Temple's inequality for Rydberg atoms with blockade on a triangle with a tail

The bonds ⟨ij⟩ are 1–2, 1–3, 2–3, 3–4. Each atom is 0 or 1 (excited, at energy δ), and bonded atoms are never both excited. Each allowed flip has amplitude −g. Enclose the lowest eigenvalue E₀ for
  (a) g = 3; δ = 2
  (b) g = 1; δ = 2
  (c) g = 2 on sites 1, 2 and 1 elsewhere; δ = −3 on site 3, −4 on site 4 and 4 elsewhere

Bounds on energies and overlaps are rounded outwards (lower ones down, upper ones up). Percentages come from the rounded numbers as printed.

(a) No off-diagonal element is positive, so by Perron–Frobenius some ground state is nonnegative and has every symmetry. Up to the site permutation (1 2), the amplitudes (with their weights) are ψ₁ on 0000 (1), ψ₂ on 1000 (2), ψ₃ on 0010 (1), ψ₄ on 0001 (1), ψ₅ on 1001 (2). The weight w counts the configurations that share an amplitude. H is symmetric for the squared norm Σ wψ², and ⟨H⟩ = Σ wψ(Hψ)/Σ wψ². On the amplitudes, H acts as
  (Hψ)₁ = −6ψ₂ − 3ψ₃ − 3ψ₄
  (Hψ)₂ = −3ψ₁ + 2ψ₂ − 3ψ₅
  (Hψ)₃ = −3ψ₁ + 2ψ₃
  (Hψ)₄ = −3ψ₁ + 2ψ₄ − 6ψ₅
  (Hψ)₅ = −3ψ₂ − 3ψ₄ + 4ψ₅

Delete row and column 1. What is left maps (2, 1, 4, 3) to (−5, 2, −10, −6), so none of its levels is below the smallest entry-by-entry ratio of the second vector to the first (Barta). By interlacing, the second level of these equations is at least β = −5/2. Then ⟨(H − E₀)(H − β)⟩ ≥ 0 gives E₀ ≥ ⟨H⟩ − σ²/(β − ⟨H⟩), for a state of variance σ² with ⟨H⟩ < β (Temple), while E₀ ≤ ⟨H⟩.

ψ = (4, 2, 1, 2, 1) has Hψ = (−21, −11, −10, −14, −8), and
  ⟨ψ|ψ⟩ = 16 + 8 + 1 + 4 + 2 = 31
  ⟨ψ|Hψ⟩ = −84 − 44 − 10 − 28 − 16 = −182
  ⟨Hψ|Hψ⟩ = 441 + 242 + 100 + 196 + 128 = 1107
So ⟨H⟩ = −182/31 ≤ −5.8709 and σ² = 1107/31 − (182/31)² ≈ 1.2414. In terms of the three sums, Temple's bound is (β⟨ψ|Hψ⟩ − ⟨Hψ|Hψ⟩)/(β⟨ψ|ψ⟩ − ⟨ψ|Hψ⟩), so E₀ ≥ [−(5/2)·(−182) − 1107]/[−(5/2)·31 + 182] = −1304/209 ≥ −6.2393.

ψ = (14, 7, 5, 9, 5) has Hψ = (−84, −43, −32, −54, −28), and
  ⟨ψ|ψ⟩ = 196 + 98 + 25 + 81 + 50 = 450
  ⟨ψ|Hψ⟩ = −1176 − 602 − 160 − 486 − 280 = −2704
  ⟨Hψ|Hψ⟩ = 7056 + 3698 + 1024 + 2916 + 1568 = 16262
So ⟨H⟩ = −2704/450 = −1352/225 ≤ −6.0088 and σ² = 16262/450 − (2704/450)² ≈ 0.0310. Then E₀ ≥ [−(5/2)·(−2704) − 16262]/[−(5/2)·450 + 2704] = −9502/1579 ≥ −6.0178. This state's squared overlap with the ground state is at least (β − ⟨H⟩)/(β − E₀) (Eckart), and so by the lower bound at least 0.997.

Hence −6.0178 ≤ E₀ ≤ −6.0088, a gap of 0.15% of the trial energy's depth below the best unsymmetrized configuration (at 0). Numerically (uncertified) E₀ ≈ −6.01247, so the lower bound has 59% of the slack.

(b) Now
  (Hψ)₁ = −2ψ₂ − ψ₃ − ψ₄
  (Hψ)₂ = −ψ₁ + 2ψ₂ − ψ₅
  (Hψ)₃ = −ψ₁ + 2ψ₃
  (Hψ)₄ = −ψ₁ + 2ψ₄ − 2ψ₅
  (Hψ)₅ = −ψ₂ − ψ₄ + 4ψ₅

Delete row and column 1. What is left maps (1, 1, 2, 1) to (1, 2, 2, 1), so β = 1.

ψ = (3, 1, 1, 1, 0) has Hψ = (−4, −1, −1, −1, −2), and
  ⟨ψ|ψ⟩ = 9 + 2 + 1 + 1 = 13
  ⟨ψ|Hψ⟩ = −12 − 2 − 1 − 1 = −16
  ⟨Hψ|Hψ⟩ = 16 + 2 + 1 + 1 + 8 = 28
So ⟨H⟩ = −16/13 ≤ −1.2307 and σ² = 28/13 − (16/13)² ≈ 0.6391. Then E₀ ≥ [−16 − 28]/[13 + 16] = −44/29 ≥ −1.5173.

ψ = (16, 5, 5, 6, 2) has Hψ = (−21, −8, −6, −8, −3), and
  ⟨ψ|ψ⟩ = 256 + 50 + 25 + 36 + 8 = 375
  ⟨ψ|Hψ⟩ = −336 − 80 − 30 − 48 − 12 = −506
  ⟨Hψ|Hψ⟩ = 441 + 128 + 36 + 64 + 18 = 687
So ⟨H⟩ = −506/375 ≤ −1.3493 and σ² = 687/375 − (506/375)² ≈ 0.0113. Then E₀ ≥ [−506 − 687]/[375 + 506] = −1193/881 ≥ −1.3542. This state's squared overlap with the ground state is at least 0.997.

Hence −1.3542 ≤ E₀ ≤ −1.3493, a gap of 0.36% of the trial energy's depth below the best unsymmetrized configuration (at 0). Numerically E₀ ≈ −1.35271, so the upper bound has 70% of the slack.

(c) Now
  (Hψ)₁ = −4ψ₂ − ψ₃ − ψ₄
  (Hψ)₂ = −2ψ₁ + 4ψ₂ − ψ₅
  (Hψ)₃ = −ψ₁ − 3ψ₃
  (Hψ)₄ = −ψ₁ − 4ψ₄ − 4ψ₅
  (Hψ)₅ = −ψ₂ − 2ψ₄

Delete row and column 4. What is left maps (3, 1, 5, 1) to (−9, −3, −18, −1), so β = −18/5.

ψ = (1, 0, 0, 3, 1) has Hψ = (−3, −3, −1, −17, −6), and
  ⟨ψ|ψ⟩ = 1 + 9 + 2 = 12
  ⟨ψ|Hψ⟩ = −3 − 51 − 12 = −66
  ⟨Hψ|Hψ⟩ = 9 + 18 + 1 + 289 + 72 = 389
So ⟨H⟩ = −66/12 = −11/2 = −5.5 and σ² = 389/12 − (66/12)² ≈ 2.1667. Then E₀ ≥ [−(18/5)·(−66) − 389]/[−(18/5)·12 + 66] = −757/114 ≥ −6.6404.

ψ = (3, 1, 1, 11, 4) has Hψ = (−16, −6, −6, −63, −23), and
  ⟨ψ|ψ⟩ = 9 + 2 + 1 + 121 + 32 = 165
  ⟨ψ|Hψ⟩ = −48 − 12 − 6 − 693 − 184 = −943
  ⟨Hψ|Hψ⟩ = 256 + 72 + 36 + 3969 + 1058 = 5391
So ⟨H⟩ = −943/165 ≤ −5.7151 and σ² = 5391/165 − (943/165)² ≈ 0.0098. Then E₀ ≥ [−(18/5)·(−943) − 5391]/[−(18/5)·165 + 943] = −9981/1745 ≥ −5.7198. This state's squared overlap with the ground state is at least 0.997.

Hence −5.7198 ≤ E₀ ≤ −5.7151, a gap of 0.27% of the trial energy's depth below the best unsymmetrized configuration (at −4). Numerically E₀ ≈ −5.71662, so the lower bound has 68% of the slack.